Error bounds on the dipole moment μ_z of ClF⁺

ClF⁺ has a bond of 1.54 Å, with z pointing from Cl to F. Ĥ is the Coulomb Hamiltonian of 9 electrons (16 more are frozen) in 8 orbitals: 2π⁴ 7σ² 3π³ of Hartree–Fock (ROHF) in cc-pVTZ, and the 3 virtual combinations with the largest summed exchange integrals with them. Its rounded integrals define a finite-basis problem, not the continuum one. Energies are in mEh, with totals counted from E(ROHF) = −558.462 Eh. The spin-averaged Fock levels are 2π −1092/−1067, 7σ −1072 (57% on F), 3π −856/−659, 8σ 1360 and 1δ 5535/5536. Percentages are uncertified weights of orbitals on atoms and, below, of vectors in excitations i → a of the ROHF determinant (only the largest are listed).

ψ is the lowest of 588 ²B₂ states (in C₂v), and A is the dipole moment μ_z, Σqz over all charges q, about the centre of nuclear charge (in D). Operators are projected on these states. Enclose ⟨A⟩ in ψ from the means E, a and standard deviations σ, Δ of Ĥ, A in trial states φ: configuration interaction truncated by excitation rank. A sharp floor under the second level may be used. Bounds are rounded outwards. Widths are taken from the printed bounds; other table entries, intermediate steps and diagnostics use unrounded values.

As an exception, ratios quoted in the text come from the printed numbers. Bounds on sin θ and the margin after ± are rounded up, and the worst-case cos θ down.

The one-electron matrix of A has the rounded eigenvalues −4.85 (×2), −4.8, −4.68, −4.64, 0.69, 2.67 (×2), and the frozen electrons add 10.45. Filling the unrounded ones from either end with 5 up spins and 4 down spins gives A₋ = −32.6 ≤ A ≤ A₊ = 8.6. Shell by shell, ROHF gives 10.447 (frozen electrons) − 4×3.837 (2π) − 2×1.314 (7σ) + 3×1.734 (3π) ≈ −2.33. The determinant's Δ² = 2×2.65² (7σ → 8σ) + 1.82² (2π → 3π) ≈ 4.17², and its σ² = 496² is 54% 2π² → 1δ², 16% 2π 3π → 1δ² and 15% 7σ² → 8σ². The second ²B₂ level (97% 2π → 3π), rounded down, is β = 261. A verified Cholesky factorization of Ĥ − β plus a rank-one term proves that only ψ lies below it (this step needs the whole matrix, and is not timed below).

Write ψ = φ cos θ + χ sin θ, with χ ⊥ φ. Any admixture of levels above β adds to the spread of φ's energy, so (Temple, Eckart) tan θ ≤ σ/(β − E), which for CISD is 41.34/(261 + 32.3): at worst, sin θ = 0.1396 and cos θ = 0.9902. If B ⪰ 0 has mean b in φ, Cauchy–Schwarz gives ⟨B⟩ ≥ ⟨ψ|B|φ⟩²/b ≥ (b cos θ − Δ sin θ)²/b for a positive bracket (Weinhold). Here a = −2.23 and Δ = 3.969. For B = A + 32.6 the bracket is 30.37×0.9902 − 3.969×0.1396 = 29.52, so ⟨A⟩ ≥ −32.6 + 29.52²/30.37 ≈ −4.0. For B = 8.6 − A the bracket is 10.83×0.9902 − 3.969×0.1396 = 10.17, so ⟨A⟩ ≤ 8.6 − 10.17²/10.83 ≈ −0.9. Without Δ, the bound a ± (A₊ − A₋) sin θ = −2.23 ± 5.76 is 3.7 times as wide.

The same steps for each trial state, with the milliseconds taken to find it, give:
φ | dimension | ms | E | σ | a | Δ | sin θ ≤ | lower | upper
ROHF | 1 | <0.1 | 0.0 | 496 | −2.33 | 4.17 | 0.885 | −29.1 | 8.5
CIS | 6 | 0.2 | −0.03 | 496 | −2.33 | 4.17 | 0.885 | −29.1 | 8.5
CISD | 78 | 0.7 | −32.3 | 41.3 | −2.23 | 3.97 | 0.140 | −4.0 | −0.9
CISDT | 246 | 5 | −32.3 | 35.7 | −2.22 | 3.97 | 0.121 | −3.7 | −1.1
CISDTQ | 460 | 14 | −32.4 | 1.34 | −2.217 | 3.97 | 0.00456 | −2.254 | −2.180
CISDTQ5 | 568 | 27 | −32.4 | 0.747 | −2.217 | 3.97 | 0.00255 | −2.238 | −2.196

The ROHF value, −2.3265, is first excluded by CISDTQ, and CISDTQ5 proves that correlation in this space raises ⟨A⟩ by 0.088 to 0.131 D. ⟨A⟩ is negative, as CISD is the first to prove. The width at CISDTQ5 is 39% of 0.109, the distance from ROHF's −2.326 to the uncertified true −2.217.

Diagonalization (uncertified) gives E₀ = −32.38 and ⟨A⟩ = −2.2169, and locates the slack. For some of the trial states, the table compares the bound on sin θ that an exact E₀ would allow with the true value, and then shows what the error χ is made of and how much it changes ⟨A⟩:
φ | E − E₀ | Eckart's √((E − E₀)/(β − E₀)) | true sin θ | χ | unsigned cosine of χ and (A − a)φ | linear term, sin 2θ ⟨χ, Aφ⟩ | ⟨A⟩ − a
CISD | 0.12 | 0.021 | 0.0040 | 36% singles | 0.32 | 0.010 | 0.010
CISDT | 0.078 | 0.017 | 0.0023 | 98% quadruples | 0.021 | 0.00038 | 0.00038
CISDTQ | 8.9×10⁻⁵ | 0.00056 | 6.9×10⁻⁵ | 85% 5-fold excitations | 0.032 | 1.7×10⁻⁵ | 1.7×10⁻⁵
CISDTQ5 | 2.0×10⁻⁵ | 0.00027 | 2.7×10⁻⁵ | 99.9% 6-fold excitations | 0.0011 | −2.3×10⁻⁷ | −2.3×10⁻⁷

At CISDT, the bound on sin θ is 53 times the truth: it allows for an error only 293 above E₀, while the root-mean-square excitation is 15800. For CISDT, (A − a)φ is 99% singles and χ mainly quadruples, and taking the two as parallel overstates the linear term 48-fold.

With CISDTQ5's sin θ ≤ 0.00255, other observables are bounded too:
observable | range | ROHF | a | Δ | lower | upper
occupation of 8σ, the number of electrons in that orbital | [0, 2] | 0 | 0.0078 | 0.111 | 0.0072 | 0.0085
electron repulsion, Σ1/r_ij over pairs of the 9 active electrons (in Eh) | [16.2, 35.8] | 17.867 | 17.790 | 1.04 | 17.784 | 17.796

Varying Cl–F, with new orbitals, CISDTQ5 gives:
Cl–F | β − E | σ | sin θ ≤ | range | a | Δ | lower | upper
1.54 Å | 293 | 0.747 | 0.00255 | [−32.6, 8.6] | −2.217 | 3.97 | −2.238 | −2.196
1.80 Å | 193 | 1.54 | 0.00796 | [−37.6, 11.5] | −2.60 | 4.64 | −2.68 | −2.52
2.10 Å | 129 | 2.50 | 0.0194 | [−43.7, 14.7] | −2.53 | 5.14 | −2.75 | −2.32
2.50 Å | 114 | 3.16 | 0.0277 | [−51.9, 18.6] | −2.01 | 5.86 | −2.38 | −1.67